Raising a 2-RDM bound without knowing the answer: 8 electrons in 7 orbitals of the molecule CC1=C(O)C1 with its C1–H8 bond stretched to 1.90 Å

The molecule C₄H₆O (SMILES CC1=C(O)C1, with its heavy atoms numbered from the left), with its C1–H8 bond stretched from 1.09 to 1.90 Å. Bond lengths in Å: C2–C3 1.30; C3–C5 1.49; C5–H10 1.09. We keep 8 electrons in 7 localized RHF/6-31G orbitals, and freeze the other 30. Filled in the mean field: 1 = σ(C3–C5), 2 = σ(C5–H10), 3 = p(O), 4 = π(C2–C3). Empty: 5 = π*(C2–C3), 6 = σ*(C3–C5), 7 = σ*(C5–H10).

H = Σ h_pq E_pq + ½ Σ (pq|rs)(E_pq E_rs − δ_qr E_ps), where E_pq = a_p†a_q + b_p†b_q, and a and b annihilate up and down electrons. Our bounds are for this finite model, defined by these rounded integrals, with h_pq = h_qp, (pq|rs) = (qp|rs) = (rs|pq) and all others zero. Repulsion integrals under 10 were replaced by their mean field. All energies are in millihartree.
h11 = −3453, h22 = −3005, h33 = −2709, h44 = −2671, h55 = −2428, h66 = −2634, h77 = −2115, h12 = −118, h13 = 1, h14 = −27, h16 = −55, h17 = −44, h24 = −96, h26 = 106, h27 = −263, h34 = −136, h35 = 35, h45 = 268, h47 = −12, h56 = −2, h57 = −4, h67 = 34
(11|11) = 655, (11|22) = 393, (11|33) = 277, (11|44) = 386, (11|55) = 413, (11|66) = 608, (11|77) = 396, (22|22) = 689, (22|33) = 174, (22|44) = 260, (22|55) = 252, (22|66) = 413, (22|77) = 637, (33|33) = 733, (33|44) = 259, (33|55) = 322, (33|66) = 285, (33|77) = 174, (44|44) = 459, (44|55) = 461, (44|66) = 386, (44|77) = 264, (55|55) = 494, (55|66) = 416, (55|77) = 256, (66|66) = 612, (66|77) = 419, (77|77) = 636
(12|12) = 17, (14|14) = 18, (15|15) = 21, (16|16) = 152, (17|17) = 15, (26|26) = 23, (27|27) = 156, (35|35) = 40, (45|45) = 132, (46|46) = 12, (56|56) = 19, (67|67) = 22
(11|12) = 18, (11|16) = 19, (11|24) = 17, (11|26) = −34, (11|27) = 89, (11|34) = 17, (11|35) = −29, (11|45) = −81, (22|12) = 15, (22|14) = 12, (22|16) = −98, (22|17) = 22, (22|24) = −15, (22|35) = −17, (22|47) = 36, (33|16) = 59, (33|26) = −12, (33|27) = 15, (33|34) = 15, (33|35) = 113, (33|45) = −68, (33|47) = −10, (33|57) = 11, (44|16) = 54, (44|24) = 12, (44|26) = −13, (44|27) = 35, (44|35) = −42, (44|45) = 12, (44|47) = −24, (55|16) = 82, (55|24) = 13, (55|26) = −17, (55|27) = 36, (55|35) = −33, (55|45) = −21, (55|47) = −26, (66|12) = 11, (66|24) = 14, (66|26) = −24, (66|27) = 101, (66|34) = 17, (66|35) = −27, (66|45) = −79, (66|57) = 12, (77|12) = 10, (77|16) = −100, (77|17) = 16, (77|24) = −13, (77|35) = −18, (77|47) = 37
(12|16) = −12, (12|17) = 14, (12|26) = −17, (12|67) = −15, (14|15) = −18, (14|46) = 12, (14|56) = −16, (15|46) = −14, (15|56) = 19, (16|27) = −39, (16|34) = 13, (16|45) = −56, (16|47) = −15, (17|26) = −14, (17|67) = −17, (24|27) = 16, (26|67) = 19, (27|47) = −10, (34|45) = −28, (45|57) = −19, (46|56) = −14

We want a good lower bound on the energy E of the lowest singlet, and will compare with a trial state only at the end. The variational 2-RDM (two-electron reduced density matrix) lower bound, or bootstrap, is a semidefinite program. Its unknowns are the one- and two-body moments (expectation values), and it minimizes ⟨H⟩ under conditions that the true state meets. The moments that it finds, the minimizer, need not be those of any state. They can be taken real, and averaged over spin rotations. We start with the sum rules ⟨N⟩ = 8, ⟨E_pq N⟩ = 8⟨E_pq⟩ and ⟨S²⟩ = 0, and with ⟨O†O⟩ ≥ 0 for every O that removes two electrons (the P condition), adds two (Q) or moves one (G). At each step we try further conditions, going on to larger ones, up to a limit, if none gains much. We shortlist them by their results, and from that list keep the cheapest that gains at least half as much as the best.

For orbital 1, say, α1 = a1†a1, β1 = b1†b1, α1′ = 1 − α1, n1 = E11, m1 = 2 − n1, S1 is its spin, and z1, s1 and d1 project on zero, single and double occupation. Numbers are computed in floating point unless they are called proved. Proved bounds are rounded outwards. Unproved energies and gains can be off by 1 in their last digit, as we round them so that they add up. Working uses the printed numbers, an expectation value given without working uses the unrounded moments, and a 0 may be a small number rounded.

Step 1. P, Q and G give −14277.342. We show a few of the moments, rounded, in units of 10⁻⁴.
moment | meaning | minimizer
n5 | electrons in π*(C2–C3) | 660
m4 | holes in π(C2–C3) | 635
m1 | holes in σ(C3–C5) | 228
m4n5 | holes in π(C2–C3) times electrons in π*(C2–C3) | 1242
m1n6 | holes in σ(C3–C5) times electrons in σ*(C3–C5) | 410
m2n7 | holes in σ(C5–H10) times electrons in σ*(C5–H10) | 359
S1·S6 | spin correlation of σ(C3–C5) and σ*(C3–C5) | −31
S1·S4 | spin correlation of σ(C3–C5) and π(C2–C3) | −21
S4·S5 | spin correlation of π(C2–C3) and π*(C2–C3) | −19
E54² | a pair from π(C2–C3) to π*(C2–C3) | −3360
E61² | a pair from σ(C3–C5) to σ*(C3–C5) | −1807
E72² | a pair from σ(C5–H10) to σ*(C5–H10) | −1806

Erdahl's T1 condition is ⟨O†O + OO†⟩ ≥ 0 for any sum O of products of three annihilators. The three-body terms cancel. T2 is like T1, but for products of a creator followed by two annihilators. The negative eigenvalues of the whole T1 matrix, over spin orbitals, add up to −907 in those units, with most weight on products of the orbitals 156 (10%), 145 (8%), 247 (8%) and 267 (7%). Those of T2 add up to −4757, led by 4†16 (4%), 5†45 (3%), 6†16 (3%) and 4†45 (3%).

To find the numbered tests, we scan thousands of simple inequalities at the minimizer, and pick a few that it breaks, favouring short ones with a large estimated gain.

(1) The spin of σ(C5–H10) can't pair fully with σ(C3–C5) and σ*(C5–H10) at once. They have spin j ≤ 1, and its product with a spin ½ is at least −(j + 1)/2. So S2·(S1 + S7) ≥ −s2.
⟨s2 + S1·S2 + S2·S7⟩ = 9 + (−11) + (−5) = −7, which is impossible.

(2) The spin of σ(C3–C5) can couple to σ*(C5–H10) only while that holds one electron, and S1·S7 is −¾ in a singlet and ¼ in a triplet. So S1·S7 ≤ ¼ s7.
⟨¼ s7 − S1·S7⟩ = ¼(8) − 11 = −9, which is impossible.

T2′ extends T2 by letting each of its two squares add its own single annihilators, on any of the same orbitals, to O. Three sets in braces give the orbitals for each of O's three factors. Doublet or quartet limits O to that spin. We can ask that a few orbitals have a positive reduced density matrix, with only the electron numbers and spins that the other orbitals can complete. Its higher moments are new unknowns, shared with any other condition on those orbitals.
A condition's cost is its number of Lagrange multipliers: one for an equation or inequality, and r(r + 1)/2 for each spin block with r rows, which makes 3724 for P, Q and G. Its least eigenvalue is that of its matrix at the current minimizer, in the moments' units, with a row for each distinct product of operators. Its gain is the rise in the bound when we add it and solve again. A density matrix has a row for each allowed state. Higher moments are chosen to make the least eigenvalue as large as possible, even where kept conditions share them.
To search for good orbitals for a type of condition, we estimate the gains of many choices, solve with up to three of the most promising, and list the best. Other candidates may just take the orbitals of a numbered test. In all we solve with 14 conditions, and list 9.
condition | cost | least eigenvalue | gain
(2) alone | 1 | – | 0.076
(1) alone | 1 | – | 0.043
density matrix of {1,7} | 15 | −4.6 | 0.076
density matrix of {1,2,7} | 105 | −1.2 | 0.309
doublet T2 on {4,5}†{1,6}{1,5,6} | 136 | −21 | 0.591
density matrices of {1,2,6}, {1,4,6} and {1,5,6} | 315 | −1.5 | 0.650
T2′ on {4,5}†{1,6}{1,4,5,6} | 583 | −37 | 0.692
T2 on {1,4,5,7}†{1,6}{1,5,6} | 606 | −27 | 0.963
quartet T1 | 630 | −11 | 0.285
We keep doublet T2 on {4,5}†{1,6}{1,5,6}, and the bound rises to −14276.751.

Step 2. From here on we mostly pick moments that have changed a lot, or that a test below depends on.
moment | meaning | last minimizer | minimizer
d7 | σ*(C5–H10) doubly occupied | 88 | 89
m2m4 | holes in σ(C5–H10) times holes in π(C2–C3) | 140 | 195
m2n5 | holes in σ(C5–H10) times electrons in π*(C2–C3) | 143 | 205
S1·S7 | spin correlation of σ(C3–C5) and σ*(C5–H10) | 11 | 12
E64² | a pair from π(C2–C3) to σ*(C3–C5) | 104 | −312

The negative eigenvalues of T1 add up to −957, led by 267 (6%), 126 (6%), 156 (5%) and 145 (5%). Those of T2 add up to −4806, led by 5†45 (3%), 4†16 (3%), 5†47 (3%) and 4†25 (2%).

(3) An odd number of electrons in σ(C3–C5) leaves a net spin. With Y = m1 − 1 and T = S1 − 2 S7, Y + 2Tz is odd, so its square is at least 1, and averaging over rotations gives 3Y² + 4T² ≥ 3.
⟨Y²⟩ = ⟨1 − m1 + 2 z1⟩ = 10000 − 224 + 2(86) = 9948
⟨T²⟩ = ⟨¾ s1 + 3 s7 − 4 S1·S7⟩ = ¾(52) + 3(8) − 4(12) = 15
⟨3Y² + 4T² − 3⟩ = 3(9948) + 4(15) − 30000 = −96, which is impossible.

(4) W = S4·S7 − 3 S1·S7 vanishes unless σ*(C5–H10) has an unpaired electron. If only orbital 4 has one too, W ≥ −¾, and if only 1 has, W ≥ −¾. If both have, W is −½ in the quartet and ½ ± ½√13 in the doublets. So, rounding down, W ≥ −(11/8) s7.
⟨(11/8) s7 + S4·S7 − 3 S1·S7⟩ = (11/8)(8) + (−4) − 3(12) = −29, which is impossible.

Braces limit O to some orbitals.
We solve with 15 conditions, and list 10.
condition | cost | least eigenvalue | gain
(4) alone | 1 | – | 0.055
density matrix of {1,7} | 15 | −4.9 | 0.085
(3) for every choice of orbitals | 42 | – | 0.039
density matrix of {1,4,7} | 105 | −1.6 | 0.097
T1 on {1,2,6,7} | 220 | −16 | 0.868
density matrices of {1,4,6}, {1,5,7} and {1,6,7} | 315 | −1.4 | 0.362
T2 on {1,4,5,7}†{1,6}{1,5,6} | 606 | −13 | 0.372
quartet T1 | 630 | −13 | 0.322
T2 on {1,2,5,6,7}†{2}{2,4,6,7} | 750 | −15 | 0.644
doublet T2 on {2,4,5,6,7}†{1,6}{1,6,7} | 820 | −18 | 0.567
We keep T1 on {1,2,6,7}, and the bound rises to −14275.883.

Step 3.
moment | meaning | last minimizer | minimizer
d5 | π*(C2–C3) doubly occupied | 306 | 310
m1 | holes in σ(C3–C5) | 224 | 220
S1·S7 | spin correlation of σ(C3–C5) and σ*(C5–H10) | 12 | 4
S2·S6 | spin correlation of σ(C5–H10) and σ*(C3–C5) | 11 | 3
E54² | a pair from π(C2–C3) to π*(C2–C3) | −3296 | −3321

The negative eigenvalues of T1 add up to −847, led by 156 (7%), 247 (6%), 145 (6%) and 255 (6%). Those of T2 add up to −4484, led by 4†25 (4%), 5†47 (4%), 5†45 (4%) and 4†45 (3%).

(5) The spin of σ(C3–C5) can couple to π*(C2–C3) only while that holds one electron. So S1·S5 ≤ ¼ s5.
⟨¼ s5 − S1·S5⟩ = ¼(39.2) − 10.6 = −0.8, which is impossible.

(6) This tests the amplitude for moving a pair from σ(C3–C5) to π(C2–C3) with the T2 operators u = a4†a1a6, v = b1†b4a6, w = b5†a6b6 and x = a4†a1a2, writing (u,v) for ⟨u†v + vu†⟩.
(u,u) = ⟨α1α4′α6 + α1′α4α6′⟩ = ⟨½ m1 − ¼ m1m4 − ¼ m1n6 + ¼ m4n6 − ⅓ S1·S4 + ⅓ S1·S6 − ⅓ S4·S6⟩ = ½(220) − ¼(109) − ¼(373) + ¼(117) − ⅓(−20) + ⅓(−29) − ⅓(13) ≈ 11.4
(v,v) = ⟨β1′β4α6 + β1β4′α6′⟩ = ⟨½ m4 − ¼ m1m4 + ¼ m1n6 − ¼ m4n6 − ⅓ S1·S4 + ⅓ S1·S6 − ⅓ S4·S6⟩ = ½(629) − ¼(109) + ¼(373) − ¼(117) − ⅓(−20) + ⅓(−29) − ⅓(13) ≈ 344
(w,w) = ⟨β5′α6β6 + β5α6′β6′⟩ = ⟨½ n5 + d6 − ½ n5n6⟩ = ½(660) + 80 − ½(131) = 344.5
(x,x) = ⟨α1α2α4′ + α1′α2′α4⟩ = ⟨½ m4 + ¼ m1m2 − ¼ m1m4 − ¼ m2m4 + ⅓ S1·S2 − ⅓ S1·S4 − ⅓ S2·S4⟩ = ½(629) + ¼(85) − ¼(109) − ¼(209) + ⅓(−8) − ⅓(−20) − ⅓(−1) ≈ 261
(u,v) = ⟨a4†b4†b1a1⟩ = ⟨½ E41²⟩ = ½(112) = 56
(u,w) = ⟨−a4†b6†b5a1⟩ = ⟨−⅓ E41E65 − ⅙ E61E45⟩ = −⅓(291) − ⅙(−268) ≈ −52
(u,x) = ⟨−a6†a2α1′ + a6†a2α4′⟩ = ⟨−⅙ E62m1 + ⅙ E62m4 − ⅙ E61E12 + ⅙ E64E42⟩ = −⅙(−7) + ⅙(144) − ⅙(−1) + ⅙(53) ≈ 34
(v,w) = ⟨−b1†b6†b5b4⟩ = ⟨−⅙ E14E65 + ⅙ E64E15⟩ = −⅙(43) + ⅙(19) = −4
(v,x) = 0
(w,x) = 0
For O = 11u − 2v + 2w − x, (O,O) = 121(11.4) + 4(344) + 4(344.5) + 261 − 44(56) + 44(−52) − 22(34) − 8(−4) + 4(0) − 4(0) ≈ −1074, which is impossible.

We solve with 16 conditions, and list 9.
condition | cost | least eigenvalue | gain
(5) alone | 1 | – | 0.007
(6) with any coefficients | 10 | −9.6 | 0.186
density matrix of {1,5} | 15 | −0.41 | 0.007
doublet T2 on {1,4}†{1,4}{4,5,6} | 253 | −16 | 0.177
quartet T1 | 630 | −14 | 0.271
T2 on {1,2,5,6,7}†{2}{2,4,6,7} | 750 | −7.0 | 0.187
T1 on {1,2,4,6,7} | 875 | −18 | 0.832
density matrix of {1,4,5,6} | 902 | −0.47 | 0.754
T2′ on {1,4,5}†{1,6}{1,4,5,6} | 1110 | −16 | 0.551
We keep T1 on {1,2,4,6,7}, and the bound rises to −14275.051.

Step 4.
moment | meaning | last minimizer | minimizer
m1 | holes in σ(C3–C5) | 220 | 210
m2n5 | holes in σ(C5–H10) times electrons in π*(C2–C3) | 225 | 186
m4n7 | holes in π(C2–C3) times electrons in σ*(C5–H10) | 206 | 167
E54 | an electron from π(C2–C3) to π*(C2–C3) | −227 | −230
E41E65 | electrons from σ(C3–C5) to π(C2–C3) and from π*(C2–C3) to σ*(C3–C5) | 291 | 296

The negative eigenvalues of T2 add up to −2876, led by 5†45 (5%), 4†45 (3%), 5†47 (3%) and 6†45 (2%).

(7) This tests the amplitude for moving two electrons from σ(C3–C5) and π*(C2–C3) to π(C2–C3) and σ*(C3–C5) with the T2 operators u = b1†a1a6, v = b2†a1a7 and w = b4†a1a5.
(u,u) = ⟨α1β1′α6 + α1′β1α6′⟩ = ⟨½ m1 − z1 + ⅔ S1·S6⟩ = ½(210) − 81 + ⅔(−27) = 6
(v,v) = ⟨α1β2′α7 + α1′β2α7′⟩ = ⟨½ m1 − ¼ m1m2 − ¼ m1n7 + ¼ m2n7 + ⅓ S1·S2 + ⅓ S1·S7 + ⅓ S2·S7⟩ = ½(210) − ¼(73) − ¼(80) + ¼(338) + ⅓(−7) + ⅓(2) + ⅓(−5) ≈ 148
(w,w) = ⟨α1β4′α5 + α1′β4α5′⟩ = ⟨½ m1 − ¼ m1m4 − ¼ m1n5 + ¼ m4n5 + ⅓ S1·S4 + ⅓ S1·S5 + ⅓ S4·S5⟩ = ½(210) − ¼(109) − ¼(133) + ¼(1213) + ⅓(−19) + ⅓(12) + ⅓(−21) ≈ 338
(u,v) = ⟨−a7†b1†b2a6⟩ = ⟨−⅓ E12E76 − ⅙ E72E16⟩ = −⅓(110) − ⅙(−88) = −22
(u,w) = ⟨−a6†b4†b1a5⟩ = ⟨−⅓ E41E65 − ⅙ E61E45⟩ = −⅓(296) − ⅙(−268) = −54
(v,w) = ⟨−a7†b4†b2a5⟩ = ⟨−⅓ E42E75 − ⅙ E72E45⟩ = −⅓(10) − ⅙(14) ≈ −5.7
For O = 6u + v + w, (O,O) = 36(6) + 148 + 338 + 12(−22) + 12(−54) + 2(−5.7) ≈ −221, which is impossible.

We solve with 13 conditions, and list 7.
condition | cost | least eigenvalue | gain
(7) with any coefficients | 6 | −5.7 | 0.240
T2 on {1,2,4}†{1}{5,6,7} | 216 | −6.1 | 0.245
doublet T2 on {1,4,5,6}†{1,6}{5,6} | 406 | −8.0 | 0.131
density matrices of {1,4,5}, {1,5,6}, {2,4,7} and {4,5,7} | 420 | −2.5 | 0.318
density matrix of {1,4,5,6} | 902 | −0.44 | 0.554
T2′ on {1,4,5}†{1,6}{1,4,5,6} | 1110 | −16 | 0.363
T2 on {1,5,6}†{4,5}{1,2,4,6} | 1266 | −11 | 0.370
We keep the density matrices of {1,4,5}, {1,5,6}, {2,4,7} and {4,5,7}, and the bound rises to −14274.733.

Step 5.
moment | meaning | last minimizer | minimizer
n6 | electrons in σ*(C3–C5) | 211 | 208
m2m4 | holes in σ(C5–H10) times holes in π(C2–C3) | 171 | 52
m2n5 | holes in σ(C5–H10) times electrons in π*(C2–C3) | 186 | 64
m4n6 | holes in π(C2–C3) times electrons in σ*(C3–C5) | 121 | 95
E71E62 | electrons from σ(C3–C5) to σ*(C5–H10) and from σ(C5–H10) to σ*(C3–C5) | 111 | 140

The negative eigenvalues of T1 add up to −359, led by 156 (10%), 145 (9%), 456 (8%) and 267 (6%). Those of T2 add up to −1746, led by 5†45 (4%), 6†45 (4%), 4†45 (3%) and 4†16 (3%).

(8) This tests the amplitude for moving two electrons from π(C2–C3) and π*(C2–C3) to σ(C3–C5) and σ*(C3–C5) with the T2 operators u = b4†a1a6, v = b6†a5a6, w = b7†a5a7 and x = b4†a1a2.
(u,u) = ⟨α1β4′α6 + α1′β4α6′⟩ = ⟨½ m1 − ¼ m1m4 − ¼ m1n6 + ¼ m4n6 + ⅓ S1·S4 + ⅓ S1·S6 + ⅓ S4·S6⟩ = 7
(v,v) = ⟨α5α6β6′ + α5′α6′β6⟩ = ⟨½ n6 − d6 + ⅔ S5·S6⟩ = 13
(w,w) = ⟨α5α7β7′ + α5′α7′β7⟩ = ⟨½ n7 − d7 + ⅔ S5·S7⟩ = 7
(x,x) = ⟨α1α2β4′ + α1′α2′β4⟩ = ⟨½ m4 + ¼ m1m2 − ¼ m1m4 − ¼ m2m4 + ⅓ S1·S2 + ⅓ S1·S4 + ⅓ S2·S4⟩ = 284
(u,v) = ⟨−a1†b6†b4a5⟩ = ⟨−⅙ E14E65 − ⅓ E64E15⟩ = −13
(u,w) = 0
(u,x) = ⟨−a6†a2α1′ + a6†a2β4′⟩ = ⟨−⅙ E62m1 + ⅓ E62m4 − ⅙ E61E12 − ⅙ E64E42⟩ = 24
(v,w) = ⟨−a6†b7†b6a7⟩ = ⟨⅔ S6·S7⟩ = −5
(v,x) = 0
(w,x) = 0
For O = 11u + 9v + 5w − x, (O,O) = 121(7) + 81(13) + 25(7) + 284 + 198(−13) + 110(0) − 22(24) + 90(−5) − 18(0) − 10(0) = −1193, which is impossible.

We solve with 12 conditions, and list 7.
condition | cost | least eigenvalue | gain
(8) alone | 1 | – | 0.033
(8) with any coefficients | 10 | −5.1 | 0.035
density matrices of {1,3,4}, {2,3,4}, {2,5,6} and {3,4,5} | 420 | −0.54 | 0.109
T1 on {1,3,4,5,6} | 875 | −14 | 0.298
density matrix of {1,4,5,6} | 902 | −0.40 | 0.498
T2′ on {1,4,5,6}†{1,6}{1,4,5} | 1588 | −13 | 0.266
doublet T2 on {1,4,5,6}†{1,4,6}{1,5,6} | 1596 | −15 | 0.328
We keep T1 on {1,3,4,5,6}, and the bound rises to −14274.435.

Step 6. The unit is now 10⁻⁵.
moment | meaning | last minimizer | minimizer
m3 | holes in p(O) | 256 | 250
m1n5 | holes in σ(C3–C5) times electrons in π*(C2–C3) | 1094 | 873
m4n6 | holes in π(C2–C3) times electrons in σ*(C3–C5) | 951 | 742
S1·S3 | spin correlation of σ(C3–C5) and p(O) | 22 | 31
E61² | a pair from σ(C3–C5) to σ*(C3–C5) | −16974 | −17061

The negative eigenvalues of T1 add up to −2574, led by 267 (9%), 145 (8%), 127 (8%) and 156 (8%). Those of T2 add up to −13205, led by 5†45 (4%), 4†45 (3%), 5†27 (3%) and 5†15 (3%).

(9) W = S3·S4 − S1·S3 vanishes unless p(O) has an unpaired electron. If only orbital 4 has one too, W ≥ −¾, and if only 1 has, W ≥ −¼. If both have, W is 0 in the quartet and ±½√3 in the doublets. So, rounding down, W ≥ −⅞ s3.
⟨⅞ s3 + S3·S4 − S1·S3⟩ = ⅞(93) + (−69) − 31 ≈ −18.6, which is impossible.

We solve with 19 conditions, and list 9.
condition | cost | least eigenvalue | gain
(9) alone | 1 | – | 0.010
density matrix of {1,3,4} | 105 | −3.4 | 0.061
T1 on {2,3,4,5,7} | 875 | −50 | 0.036
density matrix of {1,4,5,6} | 902 | −1.2 | 0.217
T2′ on {1,5,7}†{4,5}{1,2,4,5,6} | 2061 | −41 | 0.071
T2 on {1,4,5,6}†{1,4,6}{1,4,5,6} | 2130 | −40 | 0.108
T1 on {1,2,4,5,6,7} | 2695 | −116 | 0.373
T2′ on {1,4,5,6} | 2928 | −45 | 0.118
T2 on {1,2,3,4,5}†{1,6}{3,4,5,6,7} | 5595 | −82 | 0.274
We keep the density matrix of {1,4,5,6}, and the bound rises to −14274.218.

We stop here, at our limit of six steps.

How much is still missing? The bound has risen by 3.124, while the sum of T2's negative eigenvalues, in units of 10⁻³, has gone from −476 to −121. But that sum can't see what T2 itself misses, so a small one doesn't mean a small gap. To know, we need an upper bound.
A configuration lists the number of electrons in each orbital. The upper bound comes from a trial state, here the lowest singlet eigenvector, at −14273.211. Its main configurations, with their weights rounded down, are 2222000 95.0%, 2220200 2.7%, 2022002 0.74%, 0222020 0.68%, 1221110 0.34%, 1122011 0.10%. So the gap was 4.131 and is now 1.007, with 76% of it closed.

These six additions cost 3428. Leaving out each addition in turn would lose 0.000, 0.000, 0.448, 0.251, 0.017 and 0.217. So T1 on {1,2,6,7}, for one, could now be dropped. For comparison, P, Q and G would leave 0.800 with all of T1 at a cost of 6958, or 0.069 with all of T2′ at a cost of 74781.

For the conditions that we kept, the Lagrange multipliers write H as a constant plus terms with nonnegative expectation values (a sum-of-squares certificate, too long to print). Rounding them and the trial state, checking in exact arithmetic and rounding the result outwards proves −14274.219 ≤ E ≤ −14273.210.
Evaluating the certificate in the trial state shows where the remaining gap is, rounded so as to add up: 0.040 in P, 0.044 in Q, 0.383 in G, 0.226 in T1 on {1,2,4,6,7}, 0.131 in the density matrices of {1,4,5}, {1,5,6}, {2,4,7} and {4,5,7}, 0.061 in T1 on {1,3,4,5,6} and 0.122 in the density matrix of {1,4,5,6}. The other conditions have under 0.001 each.